Laser alignment of dibromosilane at 10 GW/cm²

Treat dibromosilane (SMILES Br[SiH2]Br) as a rigid rotor with polarizabilities 13.11, 9.88 and 8.67 Å³ along its principal axes of inertia a, b and c (B3LYP/def2-SVPD), in a linearly polarized, nonresonant laser. With no angular momentum about the polarization, a state is a function of the polarization's direction n = (x, y, z) in that frame. In GHz, with L = −i n×∇ on the unit sphere, rounded rotational constants, a coupling of 0.3163 per Å³·GW/cm² and an isotropic shift dropped,

H = 10.6 L_x² + 0.936 L_y² + 0.869 L_z² − 14x² − 3.8y².

Ignoring nuclear spin, bound the ground level E, the distance δ to the lowest level that is odd under n → −n, and the alignment ⟨x²⟩. All claims are about this model, not about experiment.

Bounds, including derived ones, are rounded outwards (lower ones down, upper ones up). Percentages come from the printed numbers.

Write X = x², Y = y² and Z = z², so that X + Y + Z = 1. Since ‖(iL_x − w·yz)ψ‖² ≥ 0, L_x² ≥ w(Z − Y) − w²YZ for any real w, and cyclically for the other axes. The choices w = (−0.12, 3.1, −2.98) give

10.6 L_x² ≥ −1.272(Z − Y) − 0.15264YZ,
0.936 L_y² ≥ 2.9016(X − Z) − 8.99496ZX,
0.869 L_z² ≥ −2.58962(Y − X) − 7.7170676XY,

so H ≥ U ≈ −8.5088X − 5.1176Y − 4.1736Z − 0.1526YZ − 8.995ZX − 7.7171XY. A quadratic on a triangle is lowest at a corner, or at a stationary point of an edge or of the inside. The corners give −8.5088, −5.1176 and −4.1736, and the stationary points −9.1123 at (0.741, 0, 0.259), −9.1150 at (0.72, 0.28, 0) and −9.1158 at (0.726, 0.191, 0.083). Hence E ≥ −9.116, where the potential alone gives −14.

The table shows what each square is worth, with the other w's optimized again. If the w's add to zero, U is the local energy of the exponential of a quadratic form, as in Barta's method. Slack is the distance to the best upper bound below, −8.476373191, relative to the zero-point energy 5.52.

choice | bound | slack
all three free | −9.116 | 12%
sum zero: (−0.12, 3.1, −2.98) | −9.116 | 12%
without 10.6 L_x² | −9.143 | 12%
without 0.936 L_y² | −10.40 | 35%
without 0.869 L_z² | −10.30 | 33%

Here the third free parameter gains almost nothing over Barta's form.

From above, |x|² has ⟨x²⟩ = 5/7 and energy 1.805·4/3 − 14·5/7 − 3.8/7, so E ≤ −8.136, too high by 6.2% of the zero-point energy. To converge, keep the spherical harmonics of one parity up to degree J (Ritz's upper bound), and among the rest replace the potential by −14. That lowers H and leaves only degree J + 2 coupled, while higher degrees lie above 0.869(J + 4)(J + 5) − 14.

J (even, odd) | E | odd level | δ | time
0, 1 | [−11.2, −5.9] | [−9.1, −7.3] | [−3.2, 3.9] | 10 ms
2, 3 | [−8.56, −8.31] | [−8.305, −8.269] | [0.00, 0.30] | 9 ms
4, 5 | [−8.4768, −8.4740] | [−8.29656, −8.29634] | [0.1774, 0.1805] | 10 ms
6, 7 | [−8.4763741, −8.4763645] | [−8.29652916, −8.29652868] | [0.179835, 0.179846] | 20 ms
8, 9 | [−8.476373206, −8.476373191] | [−8.2965291159, −8.2965291146] | [0.179844, 0.179845] | 20 ms

This passes the three squares at J = 2. Without the laser δ would be 1.805, so it is now 0.10 of that. E is concave in the coefficient 14 of −x², with slope −⟨x²⟩. It is at least −8.40609 at 13.9 and −8.54683 at 14.1, and at most −8.47637 midway. So (−8.40609 + 8.47637)/0.1 ≤ ⟨x²⟩ ≤ (−8.47637 + 8.54683)/0.1, and the a axis of dibromosilane has 0.7028 ≤ ⟨x²⟩ ≤ 0.7046. The last Ritz state has means (0.704, 0.151, 0.146) for (X, Y, Z), uncertified.

Gaps and ratios use the printed bounds unless stated. Intermediate decimals and uncertified values are each rounded from full precision.